Weighted clusters for the spin-1/2 J–Q model on the square-kagome lattice with centred squares, J = (1, 0.4, 1), Q = 2

Spins 1/2 sit on the infinite square-kagome lattice with centred squares. Its 2D cell has seven sites (A1 to A4, B1, B2, C), and B1(0,−1) is B1 shifted by (0,−1) cells. Each cell's 16 bonds form three symmetry classes:
class 1, J₁ = 1: A1–B1, A1–B2, A2–B1(0,−1), A2–B2(1,0), A3–B1(0,−1), A3–B2, A4–B1, A4–B2(1,0) (making a connected net)
class 2, J₂ = 0.4: A1–A3, A1–A4, A2–A3, A2–A4 (making squares)
class 3, J₃ = 1: A1–C, A2–C, A3–C, A4–C (spokes, making four-arm stars)
H = Σ J Sᵢ·Sⱼ − Q Σ R counts each bond once, with Q = 2 and ħ = 1. Each cell has a term R on the ring A1–A3–A2–A4. On a ring 1–2–3–4, R = Π₁₂Π₃₄ + Π₁₄Π₂₃, with the singlet projector Πᵢⱼ = 1/4 − Sᵢ·Sⱼ. Bound the ground-state energy per site, e.

Bounds are rounded outwards (lower ones down, upper ones up). Gaps and percentages come from the printed numbers.

Let c₁, c₂, c₃ be the means of ⟨S·S⟩ over each class and r that of ⟨R⟩ over the rings. Then e = (8/7)c₁ + (8/35)c₂ + (4/7)c₃ − (2/7)r. One bond has S·S = −3/4, 1/4 at total spin 0, 1, with levels −0.75, 0.25 in classes 1 and 3; −0.3, 0.1 in class 2. R lies between 0 and 3/2. Term by term, e ≥ −(12/7) × 0.75 − (4/7) × 0.3 − (1/7) × 3 > −1.8858.

Any state bounds e from above. These repeat a unit along the given cell vectors, perhaps with commuting or disjoint gates on top, so that interval arithmetic can evaluate them on the infinite lattice.
optimized unit | repeated by | e ≤
seven unentangled spins | (1,0) (0,1) | −0.3714
one 14-site cluster | (1,1) (1,−1) | −0.5939
one 14-site cluster joined by two 4-site gates | (1,1) (1,−1) | −0.5957

For Anderson's cluster bound, spread one cell's total couplings, 8 for c₁, 1.6 for c₂, 4 for c₃ and −2 for r, over the matching terms in a cluster, to make an operator W. Averaged over its symmetry copies, ⟨W⟩ = 7e in the ground state, so e ≥ λ/7 for its lowest eigenvalue λ. The weights can be tuned, and other terms added with weights that cancel over equivalent places, since neither changes that average. These are five of 32 clusters tried with tuned weights, each the best trade-off of bound and simplicity in its size range, except IV, picked as a weaker contrast:
I, a class-1 bond with five of its six neighbours and one further site: A1, B1, A4, C, A3, B2, A2, A3(0,1)
II, a class-1 bond with its six neighbours and two further sites: A1, B1, A4, C, A3, B2, A3(0,1), A2(0,1), A2, B1(0,−1)
III, A1 with its five neighbours and seven further sites: A1, C, A2, A3, A4, B1, B2, B1(0,−1), B2(1,0), A3(0,1), A4(−1,0), A2(−1,0), A2(0,1)
IV, B1 with its four neighbours and eight further sites: B1, A1, A4, A2(0,1), A3(0,1), C, C(0,1), A2, A3, A1(0,1), A4(0,1), B1(0,1), B1(0,−1)
V, B1 with its four neighbours and ten further sites: B1, A1, A4, A2(0,1), A3(0,1), C, C(0,1), A2, A3, A1(0,1), A4(0,1), B2, B2(1,0), B2(0,1), B2(1,1)

The table has certified lower bounds on e, with the number of free weights in brackets. The gap is from a row's best bound to the best trial state's energy, relative to 0.5600, that state's depth below the infinite-temperature energy −1/28.
cluster | sites | bonds by class | equal weights | tuned weights | added pair terms | added four-site terms | gap | seconds
I | 8 | 5+4+4 | −0.7472 | −0.6499 (10) | −0.6468 (15) | −0.6399 (82) | 7.9% | 0.3
II | 10 | 8+5+4 | −0.6731 | −0.6303 (14) | −0.6275 (29) | not run | 5.7% | 0.4
III | 13 | 12+6+4 | −0.6880 | −0.6136 (9) | −0.6133 (24) | not run | 3.1% | 2
IV | 13 | 8+8+8 | −0.6959 | −0.6528 (4) | −0.6517 (6) | not run | 10% | 0.8
V | 15 | 12+8+8 | −0.6578 | −0.6256 (5) | −0.6214 (8) | not run | 4.6% | 12
On III, tuned weights close 81% of the gap from −0.6880 and added pair terms 0.33%. The 10 sites of II beat the 13 of IV by 0.0242.

Number the sites of III from 1 to 13. Each row's terms share its weight evenly.
for | terms | equal weight | mean in a ground state of that W | tuned weight
c₁ | 1–6, 1–7 | 4/3 | −0.032 | 2.09
c₁ | 3–8, 3–9 | 4/3 | −0.053 | 1.49
c₁ | 4–7, 5–6 | 4/3 | −0.023 | 1.96
c₁ | 4–8, 5–9 | 4/3 | −0.027 | 1.41
c₁ | 6–10, 7–11 | 4/3 | −0.497 | 0.53
c₁ | 6–13, 7–12 | 4/3 | −0.497 | 0.52
c₂ | 1–4, 1–5 | 8/15 | −0.484 | 0.82
c₂ | 3–4, 3–5 | 8/15 | −0.484 | 0.53
c₂ | 10–13, 11–12 | 8/15 | 0.250 | 0.25
c₃ | 1–2 | 1 | −0.058 | 0.99
c₃ | 2–3 | 1 | 0.058 | 1.03
c₃ | 2–4, 2–5 | 2 | −0.009 | 1.98
r | 1–4–3–5 | −2 | 1.454 | −2
Equal weights let c₁ be −0.497 on 6–10 but −0.023 on the equivalent 4–7. Tuning gives these two terms the weights 0.27 and 0.98, and both means become −0.256 in a mixture of the tuned W's lowest states. For total Sᶻ = 1/2, 3/2, 5/2, 7/2, 9/2, W's lowest levels are −4.2966, −4.2966, −4.2961, −3.8638, −3.4148, and no other sector goes below the least of them. With these rounded weights, interval Cholesky factorization proves W ≥ −4.2967, so e ≥ −0.6139. The table's −0.6136 comes from a separate certificate, with the weights tuned to seven decimals.

That optimum still tells apart operators that the lattice makes equivalent. Added terms equalize the set below, the best of up to four tried, using two of the 15 further free weights.
added terms | mean beforehand | weight
S·S on 6–7 | 0.050 | 0.0426
S·S on 6–9, 7–8 | 0.074 | −0.0176
S·S on 8–9 | −0.069 | −0.025
The 13 earlier weights are now 2.0873, 1.4301, 1.9704, 1.4572, 0.5275, 0.5275, 0.8052, 0.5399, 0.2549, 0.986, 1.0153, 1.9987, −2. With this rounding, W ≥ −4.2938, so e ≥ −0.6134, a gain of 0.0005. The table's −0.6133 comes from a separate certificate, with all 24 free weights tuned to seven decimals.

The best lower bound is the table's entry for III with added pair terms, whose certificate isn't printed. So −0.6133 ≤ e ≤ −0.5957, which is 0.2243 to 0.2419 below the unentangled state's −0.3714. Diagonalizing 14 sites with periods (1,1) (1,−1) gives an uncertified −0.6024.
uncertified mean | optimum of cluster III | best trial state | difference × coefficient in e
c₁ | −0.2557 | −0.2087 | 0.0537
c₂ | −0.1198 | −0.1802 | −0.0138
c₃ | −0.1815 | −0.1534 | 0.0161
r | 0.6648 | 0.7993 | −0.0384
The last column adds up to 0.0176, which is cluster III's gap.

Retuning cluster III, without added terms, at other values of Q gives these bounds, beside its uncertified means:
Q | e ≥ | c₁ | c₂ | c₃ | r
0.5 | −0.5649 | −0.36 | 0.23 | −0.36 | 0.001
1 | −0.5650 | −0.36 | 0.23 | −0.36 | 0.002
1.5 | −0.5738 | −0.29 | −0.01 | −0.24 | 0.46
2.5 | −0.6881 | −0.07 | −0.47 | −0.005 | 1.40
3 | −0.7891 | −0.06 | −0.48 | −0.003 | 1.43
4 | −0.9955 | −0.04 | −0.49 | −0.001 | 1.46
Used as a trial state at another Q, the original ground state has energy e + (−(1/7)r)(Q − 2), which can't be below that row's bound. Since e ≤ −0.5957, Q = 2.5 gives r ≤ (−0.6881 + 0.5957)/(−1/14) ≤ 1.294 and Q = 1.5 gives r ≥ (−0.5738 + 0.5957)/(1/14) ≥ 0.306.